The ground-state spin of Cr₉Ni₆ as a triangle between two hexagons

Sites 1, 3, 5, 7, 9, 11 are Ni²⁺ (s = 1); sites 2, 4, 6, 8, 10, 12, 13, 14, 15 are Cr³⁺ (s = 3/2). H = Σ J Sᵢ·Sⱼ over 24 bonds (model values, cm⁻¹):
J = 20 on 1–2, 3–4, 5–6, 7–8, 9–10, 11–12
J = 16 on 1–6, 2–3, 4–5, 7–12, 8–9, 10–11
J = 12 on 2–13, 4–14, 6–15, 8–13, 10–14, 12–15
J = 8 on 1–3, 1–5, 3–5, 7–9, 7–11, 9–11
Without diagonalizing, which total spin from 1/2 to 39/2 has the least energy E(S)? M is the total Sᶻ.

Bounds are rounded outwards (lower ones down, upper ones up). Differences and the percentage come from the printed bounds.

Lieb–Mattis fails on the loop 1–2–3–1, with its 3 antiferromagnetic bonds. A best collinear state turns 2, 4, 6, 8, 10, 12 down and frustrates 1–3, 1–5, 3–5, 7–9, 7–11, 9–11, for an energy −534 + 2×48 = −438 and |M| = 3/2. A matrix-product state certifies E(3/2) ≤ −556.06. Any sector with a lower bound above that is out.

Split H − 48M into solvable pieces, whose minima add up to a lower bound. S(A) sums the spins on the sites A, and a ⊗ b → c gives the sizes of two spins and of their sum. M′ is a piece's own M:
  2.5 S₁·S₂ − 3M′ is least at 1 ⊗ 3/2 → 1/2: 2.5×(−2.5) − 3×(1/2) = −7.75; likewise S₃·S₄, S₅·S₆, S₇·S₈, S₉·S₁₀ and S₁₁·S₁₂
  10.5 S₂·S₁₃ − 21M′ is least at 3/2 ⊗ 3/2 → 1: 10.5×(−2.75) − 21×1 = −49.875; likewise S₄·S₁₄, S₆·S₁₅, S₈·S₁₃, S₁₀·S₁₄ and S₁₂·S₁₅
  2 S₁·S(2,6) is least at 1 ⊗ 3 → 2: 2×(−4) = −8; likewise S₃·S(2,4), S₅·S(4,6), S₇·S(8,12), S₉·S(8,10) and S₁₁·S(10,12)
  6 S₂·S(1,3) − 9M′ is least at 3/2 ⊗ 2 → 1/2: 6×(−4.5) − 9×(1/2) = −31.5; likewise S₄·S(3,5), S₆·S(1,5), S₈·S(7,9), S₁₀·S(9,11) and S₁₂·S(7,11)
  1.5 S₂·S(1,13) − 3M′ is least at 3/2 ⊗ 5/2 → 1: 1.5×(−5.25) − 3×1 = −10.875; likewise S₄·S(3,14), S₆·S(5,15), S₈·S(7,13), S₁₀·S(9,14) and S₁₂·S(11,15)
  4 S(1,2,3)² − 12M′ is least at spin 1/2: 4×0.75 − 12×(1/2) = −3; likewise S(1,5,6)², S(3,4,5)², S(7,8,9)², S(7,11,12)² and S(9,10,11)²
Bonds in several pieces get their full J: 8 + 6 + 2.5 + 2 + 1.5 = 20 on 1–2; 8 + 6 + 2 = 16 on 1–6; 10.5 + 1.5 = 12 on 2–13 (and bonds equivalent by symmetry). The pieces' fields total 2×12 + 2×9 + 2×3 = 48 on 1, 3, 5, 7, 9, 11; 21 + 12 + 9 + 2×3 = 48 on 2, 4, 6, 8, 10, 12; 2×21 + 2×3 = 48 on 13, 14, 15. Subtract the squares' s(s+1) terms, 186. The sum is −6×7.75 − 6×49.875 − 6×8 − 6×31.5 − 6×10.875 − 6×3 − 186 = −852, so at M = S, E(S) ≥ −852 + 48S. That reaches −556.06 at S ≈ 6.17, and excludes S ≥ 13/2.

A moment bound minimizes ⟨H⟩ requiring only ⟨O†O⟩ ≥ 0 for spin polynomials O of a given degree (at degree 3, scalars and vectors on connected sites), and that S² acts as S(S+1) in the moments used. Optimality adds two facts about a sector's lowest state: ⟨[H, Sᵢ·Sⱼ×Sₖ]⟩ = 0, and ⟨[O, [H, O]]⟩ ≥ 0 for O = Σ c Sᵢ·Sⱼ. Certified bounds on E(S) (costs are for S = 3/2), with a dash where one wasn't run:
S | multiplets | degree 1 (19 moments, <0.1 s) ≥ | degree 2 (962, 3 s) ≥ | + optimality (962, 6 s) ≥ | + degree 3 (3210, 25 s) ≥ | trial ≤
1/2 | 1,158,066 | −728.50 | −549.35 | −547.64 | −541.84 | −536.99
3/2 | 2,116,125 | −751.13 | −561.54 | −560.12 | −556.90 | −556.06
5/2 | 2,729,034 | −761.55 | −549.49 | −547.58 | −544.02 | −541.79
7/2 | 2,941,260 | −743.95 | −531.07 | – | – | –
9/2 | 2,790,462 | −721.30 | −507.06 | – | – | –
11/2 | 2,382,219 | −693.60 | −477.45 | – | – | –
The spins not listed are already excluded.

Degree 1 removes none; degree 2 removes S = 1/2 and 5/2 to 11/2. E(3/2) is enclosed to 0.84 cm⁻¹ (0.15% of 556.06). So the ground state has S = 3/2, as the collinear state suggests. The lowest level of another spin lies between −544.02 + 556.06 = 12.04 and −541.79 + 556.9 = 15.11 cm⁻¹ higher.

Uncertified mean ⟨Sᶻᵢ⟩ at M = S = 3/2 in the last relaxation (trial state in brackets): 0.55 (0.56) on {1,3,5,7,9,11}, −0.79 (−0.79) on {2,4,6,8,10,12}, 0.96 (0.97) on {13,14,15}. Over all sites they add up to M, apart from rounding.